Proving Temple's hypothesis for ¹A′, ³A′ and ³A″ in He₂H³⁺ (triangle with sides R and 3R/2 at 60°, R = 1.25 bohr)

Two electrons move in the continuum around fixed nuclei: H is a distance R from He(1) and He(2) is 3R/2 from it, at an angle of 60°, where R = 1.25. In atomic units Ĥ = h₁ + h₂ + 1/r₁₂, with h = −∇²/2 − 1/r_H − 2/r_He(1) − 2/r_He(2). Energies omit the nuclear repulsion, 2/1.25 + 2/1.654 + 4/1.875 ≈ 4.943. The point group is Cs, with H at (0.90, 0, 0), He(1) at (0.03, −0.90, 0) and He(2) at (−0.49, 0.90, 0). In each of the sectors ¹A′ (totally symmetric), ³A′ and ³A″ (transforming like z), the levels are E₀ ≤ E₁ ≤ …, with each multiplet counted once. How much repulsion must a bound on E₁ keep for Temple's inequality to bound E₀?

Bounds are rounded outwards (lower ones and ρ down, upper ones up). Gaps and widths come from the printed numbers, and the gaps are rounded up.

For a normalized ψ of K symmetrized correlated Gaussians, λ = ⟨Ĥ⟩ is an upper bound and r = (Ĥ − λ)ψ is the residual. If λ < ρ ≤ E₁, then (Ĥ − E₀)(Ĥ − ρ) ≥ 0, which gives Temple's E₀ ≥ λ − ‖r‖²/(ρ − λ). Even with half its kinetic energy, h is certified to stay above −6.3. So with T the electrons' kinetic energy and any s > 0, Ĥ + c ≥ (T + s)/2 for c = 12.6 + s/2. Dividing the product by Ĥ + c discounts the residual's short wavelengths, and gives the weighted bound E₀ ≥ λ − μ(ρ + c)/(ρ − λ) for a certified μ ≥ 2⟨r|(T + s)⁻¹|r⟩. Both norms are rounded up far enough to cover the rounding of λ.

The states of h below −0.61 are counted by the eigenvalues above 1 of its Birman–Schwinger kernel. Expanding that in 1950 Sturmians, with a bound on the rest, shows that eigenvalue number 30 is at most 0.963, so there are only 29: 19×a′ + 10×a″. Gaussian orbitals |i⟩ approximate those, and 8×a′ + 3×a″ more, marked °, allow for correlation. Bounds on their residuals prove h ≥ Σ eᵢ|i⟩⟨i| − 0.61(1 − P), where P projects on all 40. These are the main ones used below, with their radius about the centre of charge, their mean inverse distance from each kind of centre (which shows where they sit) and their e:

orbital | √⟨r²⟩ | ⟨1/r_H⟩ | ⟨1/r_He(1)⟩ | ⟨1/r_He(2)⟩ | e
1a′ | 1.07 | 0.91 | 1.48 | 0.98 | −4.098
2a′ | 1.27 | 0.67 | 1.11 | 1.63 | −3.468
3a′ | 1.48 | 1.26 | 0.83 | 0.65 | −2.414
1a″ | 1.72 | 0.64 | 0.66 | 0.61 | −2.024
5a′ | 2.4 | 0.47 | 0.60 | 0.54 | −1.625
6a′ | 2.3 | 0.59 | 0.52 | 0.60 | −1.466
2a″ | 2.4 | 0.47 | 0.52 | 0.54 | −1.362
7a′ | 2.8 | 0.39 | 0.47 | 0.54 | −1.341
3a″ | 2.6 | 0.47 | 0.44 | 0.42 | −1.213
9a′ | 3.3 | 0.48 | 0.40 | 0.35 | −1.130
4a″ | 3.6 | 0.36 | 0.36 | 0.35 | −1.041
7a″ | 4.6 | 0.27 | 0.29 | 0.30 | −0.762
26a′° | 2.9 | 0.52 | 0.91 | 1.27 | −0.176
27a′° | 2.8 | 0.87 | 1.16 | 0.67 | −0.056

Without repulsion a configuration has its bare energy, the sum of its e. A state with an electron outside P is only known to lie above −4.098 − 0.61 = −4.708, a ceiling on every bound from these orbitals. Bazley's projection restores part of the repulsion: by Cauchy–Schwarz, 1/r₁₂ is at least the operator that is (Q r₁₂ Q)⁻¹ on a set Q of configurations and 0 elsewhere, so that replacement lowers every level. A bound is set either by an eigenvalue of the matrix inside Q or by something left outside. Q starts from the lowest two configurations. Each later step adds the lowest one outside if that holds the bound down, and otherwise the one that gains most at that step. The first few give a certificate: with their bare energies D on a diagonal and a rounded matrix M ≥ Q r₁₂ Q, completing squares in D + M⁻¹ − x leaves as many negative ones as there are eigenvalues below x. That is done with the exact M⁻¹ and shown rounded, without terms under 0.0005, and rounding M and x can leave it a little below the table's row for the same configurations. The conclusions use each table's last row, and not these short certificates. Each table also shows how far below λ the two bounds on E₀ fall with that ρ, rounded up.

¹A′ has 27·28/2 (a′⊗a′) + 13·14/2 (a″⊗a″) = 469 configurations. With K = 256 (29 s), λ = −7.336465, ‖r‖² = 0.136, s = 2, c = 13.6 and μ = 1.84×10⁻⁵.

added to Q | its bare energy | ρ set by | ρ | ρ − λ | Temple gap | weighted gap
nothing |  | 1a′ 2a′ | −7.566 | −0.229535 | no bound | no bound
(1a′)² | −4.098 − 4.098 = −8.196 | Q's matrix | −7.453 | −0.116535 | no bound | no bound
1a′ 2a′ | −4.098 − 3.468 = −7.566 | (2a′)² | −6.936 | 0.400465 | 0.340 | 0.000307
(2a′)² | −3.468 − 3.468 = −6.936 | Q's matrix | −6.673 | 0.663465 | 0.205 | 0.000193
1a′ 7a′ | −4.098 − 1.341 = −5.439 | Q's matrix | −6.661 | 0.675465 | 0.202 | 0.000190
2a′ 5a′ | −3.468 − 1.625 = −5.093 | Q's matrix | −6.650 | 0.686465 | 0.199 | 0.000187
1a′ 26a′° | −4.098 − 0.176 = −4.274 | Q's matrix | −6.640 | 0.696465 | 0.196 | 0.000184
all 469 |  | Q's matrix | −6.550 | 0.786465 | 0.173 | 0.000165

In this order it takes two configurations to lift ρ above λ. For the first three, with x = −6.675:

rows of M | rows of M⁻¹, to four decimals | diagonal of D + M⁻¹ − x
1.346  −0.181  −0.386 | 0.8107  0.0894  0.1943 | −0.7103
−0.181  1.163  0.220 | 0.0894  0.8941  −0.1075 | 0.0031
−0.386  0.220  1.509 | 0.1943  −0.1075  0.7281 | 0.4671

The quadratic form is about −0.710(v₁ − 0.126v₂ − 0.274v₃)² + 0.520(v₃ − 0.160v₂)² + 0.0011v₂². Outside Q nothing is below 1a′ 3a′ at −6.512, so E₁ ≥ −6.675, against the table's −6.673.

³A′ has 27·26/2 (a′⊗a′) + 13·12/2 (a″⊗a″) = 429 configurations. With K = 256 (33 s), λ = −6.9989248, ‖r‖² = 0.124, s = 2, c = 13.6 and μ = 8.57×10⁻⁶.

added to Q | its bare energy | ρ set by | ρ | ρ − λ | Temple gap | weighted gap
nothing |  | 1a′ 3a′ | −6.512 | 0.4869248 | 0.255 | 0.0001248
1a′ 2a′ | −4.098 − 3.468 = −7.566 | 1a′ 3a′ | −6.512 | 0.4869248 | 0.255 | 0.0001248
1a′ 3a′ | −4.098 − 2.414 = −6.512 | Q's matrix | −5.967 | 1.0319248 | 0.121 | 0.0000634
3a′ 5a′ | −2.414 − 1.625 = −4.039 | Q's matrix | −5.960 | 1.0389248 | 0.120 | 0.0000631
1a′ 9a′ | −4.098 − 1.130 = −5.228 | Q's matrix | −5.954 | 1.0449248 | 0.119 | 0.0000628
2a′ 6a′ | −3.468 − 1.466 = −4.934 | Q's matrix | −5.950 | 1.0489248 | 0.119 | 0.0000626
1a′ 27a′° | −4.098 − 0.056 = −4.154 | Q's matrix | −5.947 | 1.0519248 | 0.118 | 0.0000624
all 429 |  | Q's matrix | −5.918 | 1.0809248 | 0.115 | 0.0000610

Dropping the repulsion already gives ρ > λ. For the first three, with x = −5.961:

rows of M | rows of M⁻¹, to four decimals | diagonal of D + M⁻¹ − x
1.934  −0.023  0.012 | 0.5171  0.0062  −0.0016 | −1.0879
−0.023  1.835  −0.280 | 0.0062  0.5534  0.0547 | 0.0024
0.012  −0.280  2.833 | −0.0016  0.0547  0.3584 | 2.2804

The quadratic form is about 2.280(v₃ − 0.001v₁ + 0.024v₂)² − 1.088(v₁ − 0.006v₂)² + 0.0011v₂². Outside Q nothing is below 2a′ 3a′ at −5.882, so E₁ ≥ −5.961, against the table's −5.960.

³A″ has 27·13 (a′⊗a″) = 351 configurations. With K = 256 (46 s), λ = −5.563872, ‖r‖² = 0.0959, s = 2, c = 13.6 and μ = 4.64×10⁻⁵.

added to Q | its bare energy | ρ set by | ρ | ρ − λ | Temple gap | weighted gap
nothing |  | 2a′ 1a″ | −5.492 | 0.071872 | 1.34 | 0.005235
1a′ 1a″ | −4.098 − 2.024 = −6.122 | 2a′ 1a″ | −5.492 | 0.071872 | 1.34 | 0.005235
2a′ 1a″ | −3.468 − 2.024 = −5.492 | 1a′ 2a″ | −5.460 | 0.103872 | 0.924 | 0.003637
1a′ 2a″ | −4.098 − 1.362 = −5.460 | 1a′ 3a″ | −5.311 | 0.252872 | 0.380 | 0.001521
1a′ 3a″ | −4.098 − 1.213 = −5.311 | 1a′ 4a″ | −5.139 | 0.424872 | 0.226 | 0.000925
1a′ 4a″ | −4.098 − 1.041 = −5.139 | Q's matrix | −5.070 | 0.493872 | 0.195 | 0.000802
1a′ 7a″ | −4.098 − 0.762 = −4.860 | Q's matrix | −5.066 | 0.497872 | 0.193 | 0.000796
all 351 |  | Q's matrix | −5.046 | 0.517872 | 0.186 | 0.000767

Dropping the repulsion already gives ρ > λ. For the first three, with x = −5.071:

rows of M | rows of M⁻¹, to four decimals | diagonal of D + M⁻¹ − x
1.985  −0.041  −0.088 | 0.5049  0.0124  0.0194 | −0.5461
−0.041  2.016  −0.219 | 0.0124  0.5012  0.0457 | 0.0802
−0.088  −0.219  2.428 | 0.0194  0.0457  0.4167 | 0.0277

The quadratic form is about −0.546(v₁ − 0.023v₂ − 0.036v₃)² + 0.0805(v₂ + 0.572v₃)² + 0.0020v₃². Outside Q nothing is below 1a′ 3a″ at −5.311, so E₁ ≥ −5.311.

Below, E₀ is enclosed by λ and the smallest gap. Separate Ritz calculations bound E₁ from above. The width of E₀'s enclosure is given relative to the ionization energy (the ion's ground energy, from a separate trial function, less this level's upper bound: −4.095 + 7.336 = 3.241 for ¹A′, −4.095 + 6.998 = 2.903 for ³A′, −4.095 + 5.563 = 1.468 for ³A″).

sector | leading configurations of E₀ → E₁ (uncertified) | E₀ | width | E₁ | E₁ − E₀
¹A′ | (1a′)² (90%) → 1a′ 2a′ (87%) | [−7.336630, −7.336465] | 0.0051% | [−6.55, −6.482] | [0.786, 0.855]
³A′ | 1a′ 2a′ (over 99%) → 1a′ 3a′ (98%) | [−6.9989858, −6.9989248] | 0.0021% | [−5.918, −5.904] | [1.080, 1.095]
³A″ | 1a′ 1a″ (97%) → 1a′ 2a″ (71%) | [−5.564639, −5.563872] | 0.052% | [−5.046, −5.030] | [0.517, 0.535]

The second Ritz value of ψ's Gaussians, −5.873 in ³A′ and −5.011 in ³A″, is above E₁ and would be a false ρ. The lowest triplet is ³A′, as the same methods give ³A″ ≥ −5.564639.